Electrons at fillings 1/6, 1/3 and 4/9 of the lowest Landau level, between two metal gates

Spin-polarized electrons on the infinite plane are confined to the lowest Landau level, with ν particles per flux quantum. Lengths are in magnetic lengths ℓ, and energies in e²/ℓ. Metal planes lie at distance 8 on both sides. The pair potential is v(r) = Σⱼ (−1)ʲ/√(r² + 256j²), summed over all integers j, with transform v̂(k) = 2π tanh(8k)/k. We bound ε, the least interaction energy per particle less the uniform mean field, in this projected model.

Bounds are rounded outwards: lower ones and their terms down, and upper ones (the trial states' energies) up. Gaps and percentages come from the printed numbers.

The guiding centres Rⱼ have a structure factor s = ⟨|Σⱼ exp(ik·Rⱼ)|²⟩/N ≥ 0, averaged over angles and without the mean density's peak. Write x = k² and [f] = ∫s f exp(−x/2) dx. A particle has on average aₘ = 2ν − 2(−1)ᵐ + [Lₘ] ≥ 0 partners of relative angular momentum m, with Laguerre's Lₘ(x). The statistics make aₘ = 0 for even m. With U = v̂/(4π), ε = ε₀ + [U]/2, where ε₀ = −½∫U exp(−x/2) dx = −0.58356, rounded down. Since s ≥ 0, any W ≤ U has [W] ≤ [U]. A certificate is a W whose moment the constraints bound from below. Interval arithmetic proves each inequality for all x > 0.

Those are the pair constraints. For three-fermion operators O, ⟨O†O + OO†⟩ ≥ 0 gives matrix conditions on the same unknowns. T2 is for a pair with odd m and a hole with angular momentum j about it, up to some m + j. Its diagonal is aₘ/4 + [ψ] ≥ 1, where ψ = 2(i!/(i + l)!) xˡ Lᵢ⁽ˡ⁾(x)² exp(−x/2), i = min(m, j) and l = |m − j|. T1 is for three particles, up to some total angular momentum, and starts with 3a₁ + a₃ ≥ 16 − 16/(3ν).

ν = 1/6. Use T2 for m = 3 and j = 5, with ψ = (1/10)x²(10 − 10x + (5/2)x² − (1/6)x³)² exp(−x/2).
W = 0.501L₀ + 0.114L₁ + 0.034L₂ + 0.01L₃ + 0.004ψ = 0.659 − 0.212x + 0.064x²/2 − 0.01x³/6 + 0.004ψ ≤ U

x | 0.5 | 1 | 1.6 | 4 | 7.3 | 10 | 14.3
U | 0.7071 | 0.5000 | 0.3953 | 0.2500 | 0.1851 | 0.1581 | 0.1322
W | 0.5632 | 0.4787 | 0.3949 | 0.2167 | 0.1844 | 0.0843 | 0.0621

So [W] = 0.826 − 1.318ν + 0.114a₁ + 0.009a₃ + 0.004(a₃/4 + [ψ] − 1), and ε ≥ −0.58356 + 0.30316 = −0.28040.

ν = 1/3. Use T2 for m = 1 and j = 2, with ψ = x(2 − x)² exp(−x/2). The optimum with pair constraints alone violates it, with a₁/4 + [ψ] = 0.851.
W = 0.452L₀ + 0.084L₁ + 0.016L₂ + 0.002L₃ + 0.012ψ = 0.554 − 0.122x + 0.022x²/2 − 0.002x³/6 + 0.012ψ ≤ U

x | 0.5 | 1 | 2.4 | 4 | 6 | 13
U | 0.7071 | 0.5000 | 0.3227 | 0.2500 | 0.2041 | 0.1387
W | 0.5062 | 0.4499 | 0.3213 | 0.2467 | 0.2034 | 0.1230

So [W] = 0.776 − 1.108ν + 0.081a₁ + 0.002a₃ + 0.012(a₁/4 + [ψ] − 1), and ε ≥ −0.58356 + 0.20333 = −0.38023.

ν = 4/9.
W = 0.444L₀ + 0.076L₁ + 0.019L₂ + 0.006L₃ = 0.545 − 0.132x + 0.037x²/2 − 0.006x³/6 ≤ U

x | 0.5 | 1 | 2 | 3 | 4 | 6 | 10 | 15
U | 0.7071 | 0.5000 | 0.3536 | 0.2887 | 0.2500 | 0.2041 | 0.1581 | 0.1291
W | 0.4835 | 0.4305 | 0.3470 | 0.2885 | 0.2490 | 0.2030 | 0.0750 | −0.6475

So [W] ≥ 0.30155 + 0.058a₁ + 0.006(3a₁ + a₃ − 4), and ε ≥ −0.58356 + 0.15077 = −0.43279.

Upper bounds come from Hartree–Fock states. Uniform occupation gives νε₀, and each density wave adds its direct energy less its exchange. Laughlin's 1/p state has aₘ = 0 for m < p, so its energy is at most the largest that the constraints then allow. One crystal that converged poorly is left out.

State | ν = 1/6 | ν = 1/3 | ν = 4/9
uniform occupation | −0.0972 | −0.1945 | −0.2593
stripes | −0.2203 (period 5.4) | −0.3192 (period 4.3) | −0.3688 (period 4.1)
triangular Wigner crystal | −0.2556 | −0.3456 | −0.3836
Laughlin fluid | 0.0813 (1/5 with quasiholes) | −0.1509 (1/3) | –
triangular crystal of 2-particle bubbles | – | −0.3094 | −0.3691
domains of Laughlin's 1/3 and 2/3 | – | – | −0.0368

Optimized lower bounds follow, first from the pair constraints up to a given m, and last with one group of them left out.

Constraints | ν = 1/6 | ν = 1/3 | ν = 4/9 | Time
s ≥ 0 alone | −0.5836 | −0.5836 | −0.5836 | –
m ≤ 1 | −0.3146 | −0.3912 | −0.4372 | 0.03 s
m ≤ 3 | −0.2803 | −0.3810 | −0.4359 | 0.04 s
m ≤ 5 | −0.2703 | −0.3810 | −0.4342 | 0.04 s
m ≤ 7 | −0.2673 | −0.3810 | −0.4341 | 0.05 s
m ≤ 11 | −0.2668 | −0.3801 | −0.4337 | 0.09 s
m ≤ 15 | −0.2667 | −0.3798 | −0.4337 | 0.1 s
m ≤ 19 | −0.2666 | −0.3797 | −0.4337 | 0.1 s
pairs and T1 to 15 | −0.2666 | −0.3797 | −0.4281 | 0.2 s
pairs and T2 to 4 | −0.2666 | −0.3786 | −0.4333 | 0.1 s
pairs and T2 to 10 | −0.2665 | −0.3737 | −0.4178 | 0.4 s
pairs and T1 to 15 and T2 to 16 | −0.2663 | −0.3720 | −0.4164 | 1.1 s
m ≤ 19 without the statistics' zeros | −0.2667 | −0.3807 | −0.4349 | –
m ≤ 19 without aₘ ≥ 0 | −0.3684 | −0.4115 | −0.4401 | –

With gaps relative to the best trial state's gain over uniform occupation:
At ν = 1/6, −0.2663 ≤ ε ≤ −0.2556 (6.8%); T1 and T2 close 2.7% of the gap that pairs leave.
At ν = 1/3, −0.3720 ≤ ε ≤ −0.3456 (17%); T1 and T2 close 23% of the gap that pairs leave.
At ν = 4/9, −0.4164 ≤ ε ≤ −0.3836 (26%); T1 and T2 close 35% of the gap that pairs leave.

The first amplitudes at the relaxations' optima are uncertified, and 0 means under 0.0005.

m | 1 | 3 | 5 | 7
pseudopotential Vₘ | 0.358 | 0.194 | 0.136 | 0.105
ν = 1/6: aₘ with pair constraints | 0 | 0 | 0 | 0
with T1 and T2 | 0 | 0 | 0 | 0
in the best trial state | 0.002 | 0.05 | 0.29 | 0.81
ν = 1/3: aₘ with pair constraints | 0 | 0.38 | 4.95 | 0.90
with T1 and T2 | 0 | 1.50 | 2.29 | 1.20
in the best trial state | 0.28 | 1.40 | 2.08 | 1.52
ν = 4/9: aₘ with pair constraints | 0 | 3.39 | 3.17 | 0
with T1 and T2 | 0.35 | 3.08 | 1.88 | 0.98
in the best trial state | 0.83 | 2.31 | 2.05 | 1.29